Local-energy lower bounds in the M = 0⁺ sector of charges −2, −1, +3 with masses 1, 3, 3 in a plane

Particles 1, 2 and 3 have charges −2, −1, +3 and masses 1, 3, 3, and move in a continuous plane, with 1/r potentials. With ħ = 1,
H = p₁²/2 + p₂²/6 + p₃²/6 − 6/r₁ − 3/r₂ + 2/r₁₂,
where r₁ and r₂ are measured from particle 3 and p₃ = −p₁ − p₂.
The M = 0⁺ sector has angular momentum 0 and even parity under reflection. Its continuum starts at E∞ = −54, the 1s energy of the pair (1, 3), whose reduced mass is 0.75. Bound the bottom E₁ of its spectrum from below without knowing any higher level, with gaps relative to the binding energy B = E∞ − E₁.

Bounds and the final range are rounded outwards (lower ends down, upper ends up). Gaps come from the printed numbers.

Barta's inequality. Take φ = exp(−S), which needn't be normalizable. Writing ψ = φf gives ⟨H⟩ = ∫ |φ|² Σᵢ|∇ᵢf|²/(2mᵢ) + ⟨Hφ/φ⟩, so E₁ is at least the infimum of the local energy Hφ/φ = V + Σᵢ(ΔᵢS − |∇ᵢS|²)/(2mᵢ). The poles of the potential V cancel if S's slope in each distance is exactly that pair's reduced mass times its attraction, divided by ½ (in a plane), here 0.75 × 6/0.5, 1.5 × 3/0.5 and −0.75 × 2/0.5. That gives S₀ = 9r₁ + 9r₂ − 3r₁₂ and, with θᵢ the angle at particle i,
Hφ/φ = −87 + 27 cos θ₁ + 9 cos θ₂ − 27 cos θ₃.
This is least on a straight line, since a stationary triangle would need all three cosines' coefficients to share a strict sign. With particle 1, 2 or 3 in the middle it is −132, −96 or −24, so E₁ ≥ −132. Dropping the repulsion and p₃² gives −126, which is better. From above, 126 Hylleraas terms give E₁ ≤ −62.676, which sets the scale B ≈ 8.676.

Cubic corrections. Take S = S₀ + P/(ℓ² + r₁² + r₂²) with ℓ = 0.2, where the cubic P leaves those slopes unchanged wherever two particles meet. Hφ/φ is concave in P, so the best P solves a convex problem. Its terms were dropped one at a time, always the one least missed on a sample of triangles. The table admits them in the reverse order, and gives the best bound so far:
term added | E₁ ≥ | gap/B
r₁₂² | −132 | 8.0
r₂(r₁² − r₁₂²) | −107.3 | 5.1
r₁³ | −96.4 | 3.9
r₂³ | −96.1 | 3.9
r₁₂³ | −94.5 | 3.7
r₁(r₂² − r₁₂²) | −93.6 | 3.6
[r₁r₂(r₁ + r₂ − r₁₂) + r₁₂(r₁² + r₂²)/2] | −89.1 | 3.0
r₂² | −88.3 | 3.0
r₁² | −87.5 | 2.9
r₁₂(r₁² − r₂²) | −87.3 | 2.8
With all the terms, ℓ = 0.04 gives −96.4, ℓ = 0.08 gives −91.4 and ℓ = 0.4 gives −90.1.

Certificates. Clearing denominators turns Hφ/φ − E into a polynomial of degree 11, and its Bernstein coefficients are checked to be nonnegative on boxes of size and shape that cover all triangles, however large. With P's coefficients rounded, which can cost a little,
P = 0.38r₁₂² − 2.9r₂(r₁² − r₁₂²) proves E₁ ≥ −107.4;
P = 0.66r₁₂² − 1.9r₁³ − 1.5r₂(r₁² − r₁₂²) proves E₁ ≥ −97.5;
P = 0.15r₂² + 0.71r₁₂² − 3.7r₁³ − 4.3r₂³ − 2.6r₁₂³ − 3r₁(r₂² − r₁₂²) − 4.1r₂(r₁² − r₁₂²) + 3.7[r₁r₂(r₁ + r₂ − r₁₂) + r₁₂(r₁² + r₂²)/2] proves E₁ ≥ −88.5. On a few triangles, the local energy of S₀ compares as follows with that for the last P, whose three parts use the unrounded slopes:
r₁, r₂, r₁₂ | Hφ/φ for S₀ | S's three slopes | V | terms linear in S | quadratic term | Hφ/φ
0.07, 0.14, 0.14 | −79 | 8.13, 6.78, 1.26 | −92.9 | 85.4 | −70.0 | −77.5
0.07, 0.14, 0.21 | −24 | 8.30, 7.25, 1.54 | −98 | 77 | −61 | −82
0.07, 0.35, 0.28 | −132 | 8.71, 3.88, 2.09 | −87 | 89 | −54 | −52
0.07, 0.35, 0.42 | −24 | 9.02, 4.26, 1.46 | −90 | 83 | −64 | −71
0.14, 0.07, 0.07 | −96 | 6.36, 8.61, −0.376 | −57 | 69 | −69 | −57
0.14, 0.7, 0.7 | −78 | 9.02, 3.92, 1.29 | −44 | 41 | −65 | −68
0.21, 0.28, 0.35 | −64 | 6.37, 5.51, 1.89 | −33.571 | 13.126 | −49.581 | −70.026
0.35, 0.14, 0.28 | −82 | 4.32, 8.70, 1.27 | −31 | 28 | −51 | −54

What holds the cubic bound down at ℓ = 0.2. The dual optimum (uncertified) is a distribution over the triangles where Hφ/φ is least. Each row merges nearby triangles and shows the heaviest:
weight | r₁, r₂, r₁₂
40% | 0.111, 0.165, 0.244
23% | 0.0544, 0.0544, ≈ 0 (flat)
14% | infinitely large, as 1.00 : 1.00 : ≈ 0 (flat)
10% | 0.114, ≈ 0, 0.114 (flat)
8% | infinitely large, as ≈ 0 : 1.00 : 1.00 (flat)
5% | ≈ 0, 0.149, 0.149 (flat)
< 1% | all others

Higher degrees. Take S = S₀ + P/(ℓ² + r₁² + r₂²)ⁿ, with P of degree 2n + 1 and ℓ from a coarse scan:
n | coefficients | ℓ | E₁ ≥ | gap/B | seconds
1 | 10 | 0.2 | −87.3 | 2.8 | 0.7
2 | 40 | 0.2 | −67.02 | 0.50 | 3
3 | 98 | 0.1 | −63.665 | 0.11 | 20
So −63.665 ≤ E₁ ≤ −62.676. The binding energy lies between 8.676 and 9.665.